A one-dimensional mixture of two Bose gases and one Fermi gas with contact repulsion

Spinless particles fill an infinite line, with ħ = 1, total density 1 and pair potentials λc δ(x − x′). We bound the ground-state energy per particle, E, at λ = 0.02, 0.1, 0.5 and 10.

Species | Density | Mass | c with A | c with B | c with C
A (boson) | 0.1 | 1 | 5 | 4 | 2
B (boson) | 0.3 | 1 | 4 | 3 | 3
C (fermion) | 0.6 | 1 | 2 | 3 | –

Bounds on E and e(γ) are rounded outwards (lower ones down, upper ones up). Gaps come from the printed numbers.

A Lieb–Liniger gas of density n, inverse mass μ and coupling g has the energy density μn³e(γ)/2, with γ = g/(μn). Here e rises from γ at weak coupling to π²/3, and is enclosed from its integral equation, at the unrounded γ. The lowest state of any symmetry is bosonic, so this is a lower bound for any set of species that share μ and g. Split H into such pieces, where the μ's of those that hold a species add to at most its 1/mass, and the g's of those that hold a pair to at most its λc. The pieces' energies add to a lower bound. Like fermions never meet, so their coupling counts as ∞.

λ | Piece | n | μ | g | γ | e(γ) ≥ | Energy
0.02 | ABC | 1 | 0.011 | 0.04 | 3.64 | 1.5063 | 0.00828
0.02 | AB | 0.4 | 0.71 | 0.02 | 0.0704 | 0.062812 | 0.00143
0.02 | A | 0.1 | 0.279 | 0.04 | 1.43 | 0.83493 | 0.00012
0.02 | C | 0.6 | 0.989 | ∞ | ∞ | 3.2898 | 0.35139
So E ≥ 0.3612. Unused coupling: AB 0.02, BC 0.02.
0.1 | ABC | 1 | 0.053 | 0.2 | 3.77 | 1.536 | 0.0407
0.1 | BC | 0.9 | 0.021 | 0.1 | 5.29 | 1.815 | 0.0139
0.1 | A | 0.1 | 0.947 | 0.3 | 3.17 | 1.395 | 0.0007
0.1 | C | 0.6 | 0.926 | ∞ | ∞ | 3.289 | 0.3289
So E ≥ 0.384. Unused coupling: AB 0.2.
0.5 | ABC | 1 | 0.27 | 1 | 3.70 | 1.521 | 0.2053
0.5 | BC | 0.9 | 0.1 | 0.5 | 5.56 | 1.855 | 0.0676
0.5 | A | 0.1 | 0.73 | 1.5 | 20.5 | 2.737 | 0.0010
0.5 | C | 0.6 | 0.63 | ∞ | ∞ | 3.289 | 0.2238
So E ≥ 0.497. Unused coupling: AB 1.
10 | ABC | 1 | 0.94 | 20 | 21.3 | 2.75329 | 1.29405
10 | BC | 0.9 | 0.0593 | 10 | 187 | 3.22075 | 0.06962
10 | A | 0.1 | 0.06 | 30 | 5000 | 3.28723 | 0.00010
10 | C | 0.6 | 0.0007 | ∞ | ∞ | 3.28986 | 0.00025
So E ≥ 1.364. Unused coupling: AB 20.

From above, a group of species shares one Lieb–Liniger wavefunction, with μ averaged over its particles and g over its pairs. Groups that overlap are independent, and add the mean field λc n n′ for each two of their species. Separate domains divide the line; n is then the density inside one, and its energy is weighted by its share.

λ | Group | Domain (share) | n | μ | g | γ | e(γ) ≤ | Energy
0.02 | AB | 1 (1) | 0.4 | 1 | 0.07 | 0.175 | 0.1460 | 0.00467
0.02 | C | 1 (1) | 0.6 | 1 | ∞ | ∞ | 3.290 | 0.35532
Mean field adds 0.01320, so E ≤ 0.3732.
0.1 | AB | 1 (1) | 0.4 | 1 | 0.35 | 0.875 | 0.5765 | 0.0184
0.1 | C | 1 (1) | 0.6 | 1 | ∞ | ∞ | 3.290 | 0.3553
Mean field adds 0.0660, so E ≤ 0.440.
0.5 | AB | 1 (1) | 0.4 | 1 | 1.75 | 4.38 | 1.659 | 0.0531
0.5 | C | 1 (1) | 0.6 | 1 | ∞ | ∞ | 3.290 | 0.3553
Mean field adds 0.3300, so E ≤ 0.739.
10 | A | 1 (0.1) | 1 | 1 | 50 | 50.0 | 3.043 | 0.1522
10 | B | 2 (0.29) | 30/29 | 1 | 30 | 29.0 | 2.882 | 0.4626
10 | C | 3 (0.61) | 60/61 | 1 | ∞ | ∞ | 3.290 | 0.9549
So E ≤ 1.570.

Method | λ = 0.02 | λ = 0.1 | λ = 0.5 | λ = 10
E ≥, pieces of one species (0.03 s per λ) | 0.3578 | 0.364 | 0.380 | 0.399
E ≥, pieces of up to two species (0.06 s) | 0.3597 | 0.376 | 0.461 | 1.069
E ≥, pieces of up to three species (0.08 s) | 0.3612 | 0.384 | 0.497 | 1.364
E ≤, all independent | 0.3735 | 0.443 | 0.771 | 8.200
E ≤, one group | 1.6450 | 1.645 | 1.645 | 1.645
E ≤, all apart | 0.4861 | 0.650 | 0.976 | 1.570
E ≤, best grouping | 0.3732 | 0.440 | 0.739 | 1.570
best gap/upper bound | 3.2% | 13% | 33% | 13%